Lower bounds from smaller clusters, for charges (+3, −3, +2, −2) of masses (∞, 10, 5, 1) in a plane

Four point charges move in a continuous plane, with H = Σ pᵢ²/2mᵢ + Σᵢ<ⱼ qᵢqⱼ/rᵢⱼ and ħ = 1. Particles 1 to 4 have charges +3, −3, +2, −2 and masses ∞, 10, 5, 1. E is the bottom of the spectrum. Labels such as 12 name groups of particles. Bound E by splitting H.

Bounds are rounded outwards (lower ones down, upper ones up). Gaps, and percentages of them, come from the printed numbers.

If H is split into pieces, E is at least the sum of their ground energies. An attraction −g/r with kinetic energy νk²/2, where the momentum k is conjugate to the separation, has the ground energy −2g²/ν. An isolated pair has ν = 1/mᵢ + 1/mⱼ:
attracting pairs | g | ν | energy alone
12 | 9 | 0.1 | −1620
14 | 6 | 1 | −72
23 | 6 | 0.3 | −240
34 | 4 | 1.2 | −80/3

Drop the repulsions (13, 24) and divide each particle's kinetic energy equally among its attractions. Rounded down, the pairs get ν₁₂ = 0.05; ν₁₄ = 0.5; ν₂₃ = 0.15; ν₃₄ = 0.6, so E ≥ −2[81/0.05 + 36/0.5 + 36/0.15 + 16/0.6] ≥ −3917.4. Better, particle 2 gives all to 12; 3 gives all to 23; 4 gives 0.6 to 14 and 0.4 to 34. Then ν₁₂ = 0.1; ν₁₄ = 0.6; ν₂₃ = 0.2; ν₃₄ = 0.4, and E ≥ −2[81/0.1 + 36/0.6 + 36/0.2 + 16/0.4] = −2180.0.

Any combination Σcₙpₙ with cⱼ − cᵢ = 1 (and c₁ = 0) is conjugate to the separation of i and j. A semidefinite program picks
k₁₂ = p₂ + 0.153p₃ + 0.025p₄, ν₁₂ = 0.0987
k₁₄ = 0.016p₃ + p₄, ν₁₄ = 0.634
k₂₃ = −0.073p₂ + 0.927p₃ + 0.128p₄, ν₂₃ = 0.225
k₃₄ = −0.001p₂ − 0.094p₃ + 0.906p₄, ν₃₄ = 0.44
To three decimals, Σνk² is 0.1p₂² + 0.2p₃² + 0.999p₄² − 0.001p₃·p₄, and twice the kinetic energy is 0.1p₂² + 0.2p₃² + p₄². Unrounded, the latter minus the former is positive semidefinite. So E ≥ −2[81/0.0987 + 36/0.634 + 36/0.225 + 16/0.44] ≥ −2147.7.

A triple can also keep part of a repulsion. Each takes a positive part of the kinetic form, which fixes its three ν (rounded here, with their shares of the isolated values; the rest of each is spent in triples that lack that pair). Its energy is at least inf (hφ)/φ for its Hamiltonian h and any φ > 0 (Barta). Here log φ is a polynomial of 255 terms in compactified distances, and Bernstein expansions verify the infimum. With optimized shares:
124: potential −3.87/r₁₂ − 6/r₁₄ + 6/r₂₄, with ν₁₂ = 0.04299 (43%), ν₁₄ = 0.12971 (13%), ν₂₄ = 0.13674 (12%). Its pair 12 alone would have −696.8, and the triple is above −700.50.
123: potential −5.13/r₁₂ − 6/r₂₃ + 6/r₁₃, with ν₁₂ = 0.05701 (57%), ν₂₃ = 0.16321 (54%), ν₁₃ = 0.07213 (36%). Its pair 12 alone would have −923.2, and the triple is above −927.50.
234: potential −0.96/r₃₄, with ν₂₃ = 0.0093 (3.1%), ν₃₄ = 0.2870 (24%), ν₂₄ = 0.1928 (18%). With one attraction only, the hydrogenic formula in the unrounded ν puts it above −6.43.
134: potential −3.04/r₃₄, with ν₁₄ = 0.6108 (61%), ν₃₄ = 0.9089 (76%), ν₁₃ = 0.0295 (15%). With one attraction only, the hydrogenic formula in the unrounded ν puts it above −20.34.
So E ≥ −700.50 − 927.50 − 6.43 − 20.34 ≥ −1654.8.

From above, the separately calculated fragments 12 + 34 give E ≤ −1646.6, which 200 correlated Gaussians don't improve. Relative to that energy:
pieces | E ≥ | gap | seconds
pairs, equal shares | −3917.4 | 138% | –
pairs, tuned shares | −2180.0 | 32% | –
pairs, mixed momenta | −2147.7 | 30% | 0.04
triples | −1654.8 | 0.50% | 38
Thus −1654.8 ≤ E ≤ −1646.6, from the row for triples. Triples close 98% of the gap that pairs leave.

The rest is uncertified. The triples' own trial energies add up to −1646.8, so up to about 98% of their gap comes from bounding them, and the rest from the splitting. With the repulsions dropped, the best triples would give about −2110. The last column is the loss, relative to |E|, of the best splitting without that triple and its copies.
triple | loss without it
124 | 4.9%
123 | 19%
234 | under 0.5%
134 | under 0.5%